Anisotropic Rabi model with a Stark term and a Kerr term: bounds on ⟨a†a⟩

A doublet (σz = ±1, σ₊ = σ₋† = |↑⟩⟨↓|) couples to an untruncated oscillator a. In units of a's quantum,
H = a†a + 0.1σz − 0.1σz a†a + 0.02a†²a² + 0.8(aσ₊ + a†σ₋) + 1.5(a†σ₊ + aσ₋).
Enclose ⟨a†a⟩ in the lowest of the states that H connects to |0,↓⟩ (no quanta).

Bounds are rounded outwards (lower ones down, upper ones up), and pivots are rounded down. Widths come from the printed numbers.

aσ₊ annihilates |0,↓⟩, and a†σ₊ and a†σ₋ alternately generate |0,↓⟩, |1,↑⟩, |2,↓⟩, |3,↑⟩, |4,↓⟩, …. In this chain d(n) = ⟨n|H|n⟩ and β(n) = ⟨n−1|H|n⟩², counting sites from 0.
|2j,↓⟩: d(2j) = 2j − 0.1 + 0.1(2j) + 0.02(2j)(2j−1) = 0.08j² + 2.16j − 0.1, β(2j) = 0.64(2j).
|2j+1,↑⟩: d(2j+1) = (2j+1) + 0.1 − 0.1(2j+1) + 0.02(2j+1)(2j) = 0.08j² + 1.84j + 1, β(2j+1) = 2.25(2j+1).
Thus d = −0.1, 1, 2.14, 2.92, 4.54, 5, 7.1, 7.24, … and β = 0, 2.25, 1.28, 6.75, 2.56, 11.25, 3.84, 15.75, ….

The lowest state is a trial state for H + εa†a, whose lowest level therefore obeys E(ε) ≤ E(0) + ε⟨a†a⟩. So E(0) is needed from above, and E(±ε) from below. The state ψ = (100, −88, 57, −40, 16, −9, 3, −1) has Σψ² = 22940 and Σdψ² = −1000 + 7744 + 6952.86 + 4672 + 1162.24 + 405 + 63.9 + 7.24 = 20007.24, and the links subtract 2(8800√2.25 + 5016√1.28 + 2280√6.75 + 640√2.56 + 144√11.25 + 27√3.84 + 3√15.75) ≥ 52740.7, so ⟨H⟩ ≤ (20007.24 − 52740.7)/22940 ≤ −1.4269. Its own value of a†a, (7744 + 6498 + 4800 + 1024 + 405 + 54 + 7)/22940 ≈ 0.895, is no bound.

For ε = 0.05, d(2j) = 0.08j² + 2.26j − 0.1 and d(2j+1) = 0.08j² + 1.94j + 1.05. For any weight q > 0, a link can lower the energy by at most qψ(n)² + (β/q)ψ(n−1)², by a completed square. So H ≥ diag R, with R(n) = d(n) − q(n) − β(n+1)/q(n+1) and q(0) = 0. The weights q(2j) = 0.8(2j) and q(2j+1) = 2j+1 give
R(2j) = 0.08j² + 2.26j − 0.1 − 0.8(2j) − 2.25 = 0.08j² + 0.66j − 2.35,
R(2j+1) = 0.08j² + 1.94j + 1.05 − (2j+1) − 0.8 = 0.08j² − 0.06j − 0.75.
Beyond site 7, R(n) ≥ R(9) = 0.29 ≥ x = −1.3847, so there the pivots of H − x, eliminated inwards by p(n) = d(n) − x − β(n+1)/p(n+1), are at least q(n). From q(8) = 6.4, rounding down:
p(7): 8.9747 − 5.12/6.4 → 8.1747
p(6): 8.7847 − 15.75/8.1747 → 6.858
p(5): 6.6347 − 3.84/6.858 → 6.0747
p(4): 6.1247 − 11.25/6.0747 → 4.2727
p(3): 4.4547 − 2.56/4.2727 → 3.8555
p(2): 3.6247 − 6.75/3.8555 → 1.8739
p(1): 2.4347 − 1.28/1.8739 → 1.7516
p(0): 1.2847 − 2.25/1.7516 → 0.0001
All are positive, so E(0.05) ≥ −1.3847.

For ε = −0.05, d(2j) = 0.08j² + 2.06j − 0.1 and d(2j+1) = 0.08j² + 1.74j + 0.95. The same q gives R(2j) = 0.08j² + 0.46j − 2.35 and R(2j+1) = 0.08j² − 0.26j − 0.85. Beyond site 7, R(n) ≥ R(9) = −0.61 ≥ x = −1.4747, and from q(8) = 6.4:
p(7): 8.3647 − 5.12/6.4 → 7.5647
p(6): 8.2747 − 15.75/7.5647 → 6.1926
p(5): 6.2247 − 3.84/6.1926 → 5.6046
p(4): 5.8147 − 11.25/5.6046 → 3.8074
p(3): 4.2447 − 2.56/3.8074 → 3.5723
p(2): 3.5147 − 6.75/3.5723 → 1.6251
p(1): 2.4247 − 1.28/1.6251 → 1.637
p(0): 1.3747 − 2.25/1.637 → 0.0002
So E(−0.05) ≥ −1.4747.

Hence ⟨a†a⟩ ≥ (−1.3847 + 1.4269)/0.05 = 0.844 and ⟨a†a⟩ ≤ (−1.4269 + 1.4747)/0.05 = 0.956. With more digits in the energies, and ⟨a†a⟩ ≈ 0.896 as the scale:
last site kept | ε | lower | upper | width/⟨a†a⟩
3 | ±0.1 | 0.34 | 1.46 | 1.3
3 | ±0.01 | −3.88 | 5.67 | 11
3 | ±0.001 | −46.8 | 48.6 | 106
7 | ±0.1 | 0.80 | 1.02 | 0.25
7 | ±0.01 | 0.880 | 0.913 | 0.037
7 | ±0.001 | 0.83 | 0.96 | 0.15
12 | ±0.1 | 0.80 | 1.01 | 0.23
12 | ±0.01 | 0.886 | 0.907 | 0.023
12 | ±0.001 | 0.8952 | 0.8973 | 0.0023

The curvature −E″(0) ≈ 2.0 adds about 2.0|ε| to the width at small ε, while errors in the energies are divided by |ε|. From the row with last site 12 and ε = ±0.001, 0.8952 ≤ ⟨a†a⟩ ≤ 0.8973.